Onsager's bound for Mc

In atomic units and in the continuum, 115 electrons around a fixed charge 115 have H = Σ (pᵢ²/2 − 115/rᵢ) + Σ 1/rᵢⱼ, with 6555 pairs. Bound the lowest energy E.

Final and intermediate bounds are rounded outwards (lower ones down, upper ones up), with their coefficients rounded in the safe direction. Gaps and percentages come from the printed numbers.

1. Bare shells. The repulsion is positive and can be dropped. The levels −13225/(2n²), with 2n² places each, fill as 2, 8, 18, 32, 50, 5, so E ≥ −(13225/2)·(2 + 8/4 + 18/9 + 32/16 + 50/25 + 5/36) ≥ −67050.

2. Screened shells. Let v = δ/(e^(δr) − 1). Lowering the centrifugal 1/r² to v² + δv makes −115v solvable (Eckart), with levels −(115/n − nδ/2)²/2 for all ℓ < n. Once n²δ ≥ 230 a level counts as 0, which is higher. Their filled sum is at least
S = −(115 − δ/2)² − 4(115/2 − δ)² − 9(115/3 − 3δ/2)² − 16(115/4 − 2δ)² − 25(23 − 5δ/2)² = −66125 + 6325δ − 979δ²/4, if δ ≥ 115/18, which unbinds n = 6 and leaves 5 of the 115 at zero energy.
A cloud with potential Q(1/r − v) turns p²/2 − 115/r into Q/115 of the screened operator plus 1 − Q/115 of the bare one, and each is filled separately.

3. Onsager's inequality. The kernel (1 − e^(−μr))/r < 1/r is positive definite, and completing its square about a potential u(r)/r with u(0) = 0 gives Σ 1/rᵢⱼ ≥ Σ u(rᵢ)/rᵢ − ½∫(u′² + u″²/μ²)dr − 115μ/2. For u = Q(1 − rv) the integral term is Q²(δ + δ³/(5μ²))(15 − π²)/36, and (15 − π²)/36 < 1/7. The best μ/δ is near (4Q²/4025)^(1/3). Here and below, the rows show the best Q from a scan of integers, and a few others.
Q = 57, μ = 1.5δ: E ≥ (57/115)S − (58/115)·67050 − (3249/7 + 3249/(35·1.5²) + 115·1.5/2)δ ≥ −66600 + 2543δ − 121.4δ², at least −53310 for δ = 10.
Q = 86, μ = 1.9δ: E ≥ (86/115)S − (29/115)·67050 − (7396/7 + 7396/(35·1.9²) + 115·1.9/2)δ ≥ −66360 + 3505δ − 183.1δ², at least −49590 for δ = 9.6.
Q = 115, μ = 2.4δ: E ≥ S − (13225/7 + 13225/(35·2.4²) + 115·2.4/2)δ ≥ −66130 + 4232δ − 244.8δ², at least −47850 for δ = 8.6.

4. A trial state. For this bound, take the filling 1s² 2p⁶ 2s² 3d¹⁰ 3s² 3p⁶ 4f¹⁴ 4s² 4p⁶ 4d¹⁰ 5g¹⁸ 5s² 5p⁶ 5d¹⁰ 5f¹⁴ 6h⁵, which needn't be the atom's own. Average over determinants and drop exchange. By Newton's theorem each pair repels by at most ⟨1/r⟩ of its later member, so each subshell sees a point charge Z* and can be hydrogenic. Within a nodeless one there is a further factor 1 − C(4n, 2n)/16ⁿ, at most 5/8 for 1s, 0.73 for 2p, 0.78 for 3d, 0.81 for 4f, 0.83 for 5g and 0.84 for 6h. Some combination of hydrogenic 4f and 5f is orthogonal to the 4f already chosen, and serves as 5f with energy at most −Z*²/50; likewise for 2s, 3s, 3p, 4s, 4p, 4d, 5s, 5p and 5d.
1s²: Z* = 115 − 5/16 = 114.6875, energy −2·114.6875²/2 ≤ −13153
2p⁶: Z* = 115 − 2 − 2.5·0.73 = 111.175, energy −6·111.175²/8 ≤ −9269
2s²: Z* = 115 − 8 − 0.5 = 106.5, energy −2·106.5²/8 ≤ −2835
3d¹⁰: Z* = 115 − 10 − 4.5·0.78 = 101.49, energy −10·101.49²/18 ≤ −5722
3s²: Z* = 115 − 20 − 0.5 = 94.5, energy −2·94.5²/18 ≤ −992
3p⁶: Z* = 115 − 22 − 2.5 = 90.5, energy −6·90.5²/18 ≤ −2730
4f¹⁴: Z* = 115 − 28 − 6.5·0.81 = 81.735, energy −14·81.735²/32 ≤ −2922
4s²: Z* = 115 − 42 − 0.5 = 72.5, energy −2·72.5²/32 ≤ −328
4p⁶: Z* = 115 − 44 − 2.5 = 68.5, energy −6·68.5²/32 ≤ −879
4d¹⁰: Z* = 115 − 50 − 4.5 = 60.5, energy −10·60.5²/32 ≤ −1143
5g¹⁸: Z* = 115 − 60 − 8.5·0.83 = 47.945, energy −18·47.945²/50 ≤ −827
5s²: Z* = 115 − 78 − 0.5 = 36.5, energy −2·36.5²/50 ≤ −53
5p⁶: Z* = 115 − 80 − 2.5 = 32.5, energy −6·32.5²/50 ≤ −126
5d¹⁰: Z* = 115 − 86 − 4.5 = 24.5, energy −10·24.5²/50 ≤ −120
5f¹⁴: Z* = 115 − 96 − 6.5 = 12.5, energy −14·12.5²/50 ≤ −43
6h⁵: Z* = 115 − 110 − 2·0.84 = 3.32, energy −5·3.32²/72 ≤ −0.76
The sum is −41142.76, and rounding up, E ≤ −41140.

Result: −47850 ≤ E ≤ −41140. Relative to the trial state's total binding, 41140, the gaps are 63.0% (no repulsion) and 16.3% (Onsager). Screening with Q = 115 closes 74.1% of the first gap.

Uncertified slack: at Q = 115 and δ = 8.6 the true one-particle levels are 1s² −6127, 2s² −1196, 2p⁶ −1189, 3s² −323, 3p⁶ −318, 3d¹⁰ −306, 4s² −67, 4p⁶ −62, 4d¹⁰ −51, 4f¹⁴ −35, 5s² −1.1, with 53 left near zero. They sum to about −28902, against S ≈ −29832, so step 2 loses 930. A numerical mean field with exchange gives −43585, which is 2445 below the trial bound. That leaves 3335 of the gap 6710 to Onsager's step and that estimate's own error.

Second case. Onsager's bound for Ts²⁺. 115 electrons around a fixed charge 117 have H = Σ (pᵢ²/2 − 117/rᵢ) + Σ 1/rᵢⱼ, with 6555 pairs.

1. Bare shells. The levels −13689/(2n²), with 2n² places each, fill as 2, 8, 18, 32, 50, 5, so E ≥ −(13689/2)·(2 + 8/4 + 18/9 + 32/16 + 50/25 + 5/36) = −555165/8 ≥ −69400.

2. Screened shells. Their filled sum is at least
S = −(117 − δ/2)² − 4(117/2 − δ)² − 9(39 − 3δ/2)² − 16(117/4 − 2δ)² − 25(23.4 − 5δ/2)² = −68445 + 6435δ − 979δ²/4, if δ ≥ 13/2, which unbinds n = 6 and leaves 5 of the 115 at zero energy.

3. One kernel for everything. The kernel w = 1/r − v has a positive Fourier transform (Mathieu's inequality), and w(0) = δ/2. So the w-energy of 115 unit charges and a central −Q, self-energies included, isn't negative: Σ 1/rᵢⱼ ≥ QΣ w(rᵢ) − (115 + Q²)δ/4.
Q = 57: E ≥ (19/39)S − (20/39)·69400 − (115/4 + 3249/4)δ ≥ −68940 + 2294δ − 119.3δ², at least −57920 for δ = 9.6.
Q = 76: E ≥ (76/117)S − (41/117)·69400 − (115/4 + 5776/4)δ ≥ −68780 + 2707δ − 159.0δ², at least −57260 for δ = 8.5.
Q = 115: E ≥ (115/117)S − (2/117)·69400 − (115/4 + 13225/4)δ ≥ −68470 + 2990δ − 240.6δ², at least −59210 for δ = 6.5.

4. Onsager's inequality. The kernel (1 − e^(−μr))/r < 1/r is positive definite, and completing its square about a potential u(r)/r with u(0) = 0 gives Σ 1/rᵢⱼ ≥ Σ u(rᵢ)/rᵢ − ½∫(u′² + u″²/μ²)dr − 115μ/2. The best μ/δ is near (4Q²/4025)^(1/3).
Q = 57, μ = 1.5δ: E ≥ (19/39)S − (20/39)·69400 − (3249/7 + 3249/(35·1.5²) + 115·1.5/2)δ ≥ −68940 + 2543δ − 119.3δ², at least −55410 for δ = 11.
Q = 86, μ = 1.9δ: E ≥ (86/117)S − (31/117)·69400 − (7396/7 + 7396/(35·1.9²) + 115·1.9/2)δ ≥ −68700 + 3505δ − 180.0δ², at least −51640 for δ = 9.7.
Q = 115, μ = 2.4δ: E ≥ (115/117)S − (2/117)·69400 − (13225/7 + 13225/(35·2.4²) + 115·2.4/2)δ ≥ −68470 + 4232δ − 240.6δ², at least −49870 for δ = 8.8.
Q = 117, μ = 2.4δ: E ≥ S − (13689/7 + 13689/(35·2.4²) + 115·2.4/2)δ ≥ −68450 + 4273δ − 244.8δ², at least −49810 for δ = 8.7.

5. A trial state.
1s²: Z* = 117 − 5/16 = 116.6875, energy −2·116.6875²/2 ≤ −13615
2p⁶: Z* = 117 − 2 − 2.5·0.73 = 113.175, energy −6·113.175²/8 ≤ −9606
2s²: Z* = 117 − 8 − 0.5 = 108.5, energy −2·108.5²/8 ≤ −2943
3d¹⁰: Z* = 117 − 10 − 4.5·0.78 = 103.49, energy −10·103.49²/18 ≤ −5950
3s²: Z* = 117 − 20 − 0.5 = 96.5, energy −2·96.5²/18 ≤ −1034
3p⁶: Z* = 117 − 22 − 2.5 = 92.5, energy −6·92.5²/18 ≤ −2852
4f¹⁴: Z* = 117 − 28 − 6.5·0.81 = 83.735, energy −14·83.735²/32 ≤ −3067
4s²: Z* = 117 − 42 − 0.5 = 74.5, energy −2·74.5²/32 ≤ −346
4p⁶: Z* = 117 − 44 − 2.5 = 70.5, energy −6·70.5²/32 ≤ −931
4d¹⁰: Z* = 117 − 50 − 4.5 = 62.5, energy −10·62.5²/32 ≤ −1220
5g¹⁸: Z* = 117 − 60 − 8.5·0.83 = 49.945, energy −18·49.945²/50 ≤ −898
5s²: Z* = 117 − 78 − 0.5 = 38.5, energy −2·38.5²/50 ≤ −59
5p⁶: Z* = 117 − 80 − 2.5 = 34.5, energy −6·34.5²/50 ≤ −142
5d¹⁰: Z* = 117 − 86 − 4.5 = 26.5, energy −10·26.5²/50 ≤ −140
5f¹⁴: Z* = 117 − 96 − 6.5 = 14.5, energy −14·14.5²/50 ≤ −58
6h⁵: Z* = 117 − 110 − 2·0.84 = 5.32, energy −5·5.32²/72 ≤ −1.9
The sum is −42862.9, and rounding up, E ≤ −42860.

Result: −49810 ≤ E ≤ −42860. Relative to the trial state's total binding, 42860, the gaps are 61.9% (no repulsion), 33.6% (Onsager, one kernel) and 16.2% (Onsager). Screening with Q = 117 closes 73.8% of the first gap.

Uncertified slack: at Q = 117 and δ = 8.7 the true one-particle levels are 1s² −6345, 2s² −1240, 2p⁶ −1234, 3s² −337, 3p⁶ −331, 3d¹⁰ −318, 4s² −70, 4p⁶ −65, 4d¹⁰ −54, 4f¹⁴ −37, 5s² −1.4, with 53 left near zero. They sum to about −30005, against S ≈ −30986, so step 2 loses 981. A numerical mean field with exchange gives −45400, which is 2540 below the trial bound. That leaves 3429 of the gap 6950 to Onsager's step and that estimate's own error.